Sums of squares for a spin-½ chain with XXZ, ZXX, YXY and Z terms

Each site n ∈ ℤ has a spin ½, with Pauli matrices Xₙ, Yₙ, Zₙ, and

H = Σₙ [XₙXₙ₊₁Zₙ₊₂ + ZₙXₙ₊₁Xₙ₊₂ − 0.5 YₙXₙ₊₁Yₙ₊₂ + 0.5 Zₙ].

Bound the ground-state energy per site, e, by writing H as a constant plus squares.

Bounds are rounded outwards (lower ones down, upper ones up), but values after ≈ are rounded to the nearest. Gaps come from the printed numbers.

Term by term, e ≥ −3. Anticommuting terms do better, with a term shared among its translates where that helps: (0.5Z₁X₂X₃ + 0.5Z₂X₃X₄ − 0.5Y₃X₄Y₅ + 0.5Z₃)² = 1 and ((1/3)X₁X₂Z₃ + (1/3)X₂X₃Z₄ + (1/3)X₃X₄Z₅)² = 1/3, so e ≥ −1 − √(1/3) ≥ −1.578.

A square A†A has a nonnegative mean, and a Pauli string's lies in [−1, 1]. Write ≃ for equality once summed over translates.
A = 8 + 3Z₃ − 4Y₁X₂Y₃ + 4X₂X₃Z₄ + 4X₃X₄Z₅ has A†A = 121 + 48Z₃ − 64Y₁X₂Y₃ + 64X₂X₃Z₄ + 64X₃X₄Z₅ ≃ 121 + 48Z₁ + 128X₁X₂Z₃ − 64Y₁X₂Y₃.
B = 8 + 2Z₃ − X₂X₃ + 4Z₁X₂X₃ + 4Z₂X₃X₄ + 4Z₃X₄X₅ has B†B = 117 − 8Z₁ + 32Z₃ − 16X₂X₃ + 16X₄X₅ + 64Z₁X₂X₃ + 64Z₂X₃X₄ + 64Z₃X₄X₅ ≃ 117 + 24Z₁ + 192Z₁X₂X₃.
The summand of H is then ≃ (1/128) A†A + (1/192) B†B − 199/128, so e ≥ −199/128 ≈ −1.5547.

Matrix-product states of bond dimension χ give e ≤ −1.231 (χ = 2), −1.396 (χ = 4) and −1.400 (χ = 8 to 32). From its unrounded means, the best has ⟨A†A⟩ = 11.1 and ⟨B†B⟩ = 13. With their weights these contribute 0.087 + 0.068 = 0.155, which up to rounding is its excess over −199/128. The best product state found has −1.076, which puts the correlation energy at about 0.324. Gaps to −1.400 below are fractions of that.

A semidefinite program finds the best squares built from all strings, of limited length, in a window of sites, with leftover terms of H bounded by their size:

most factors | most sites spanned | window | strings | e ≥ | gap | time
1 | 1 | 4 | 13 | −3 | 494% | 0.02 s
1 | 1 | 12 | 37 | −3 | 494% | 0.03 s
2 | 2 | 4 | 40 | −1.804 | 125% | 0.03 s
2 | 2 | 10 | 112 | −1.798 | 123% | 0.4 s
2 | 3 | 6 | 100 | −1.513 | 35% | 0.2 s
3 | 3 | 4 | 112 | −1.672 | 84% | 0.2 s
3 | 3 | 6 | 208 | −1.435 | 11% | 3 s
2 | 3 | 10 | 184 | −1.497 | 30% | 3 s

So −1.435 ≤ e ≤ −1.400. The lower bound comes from the row (3, 3, 6), by a separate certificate that is not printed. The row (2, 3, 6) falls from −1.513 to −1.591 when the squares may not use Xₙ anywhere, −1.542 without XₙZₙ₊₁, −1.542 without ZₙXₙ₊₁, −1.532 without XₙZₙ₊₂, −1.532 without ZₙXₙ₊₂, −1.529 without XₙXₙ₊₁, −1.524 without YₙZₙ₊₁ and −1.524 without ZₙYₙ₊₁. Other strings, which it uses no more than these, were not tested.

uncertified mean | best row's optimum | trial state
XₙXₙ₊₁Zₙ₊₂ | −0.503 | −0.477
ZₙXₙ₊₁Xₙ₊₂ | −0.503 | −0.477
YₙXₙ₊₁Yₙ₊₂ | 0.418 | 0.375
Zₙ | −0.438 | −0.516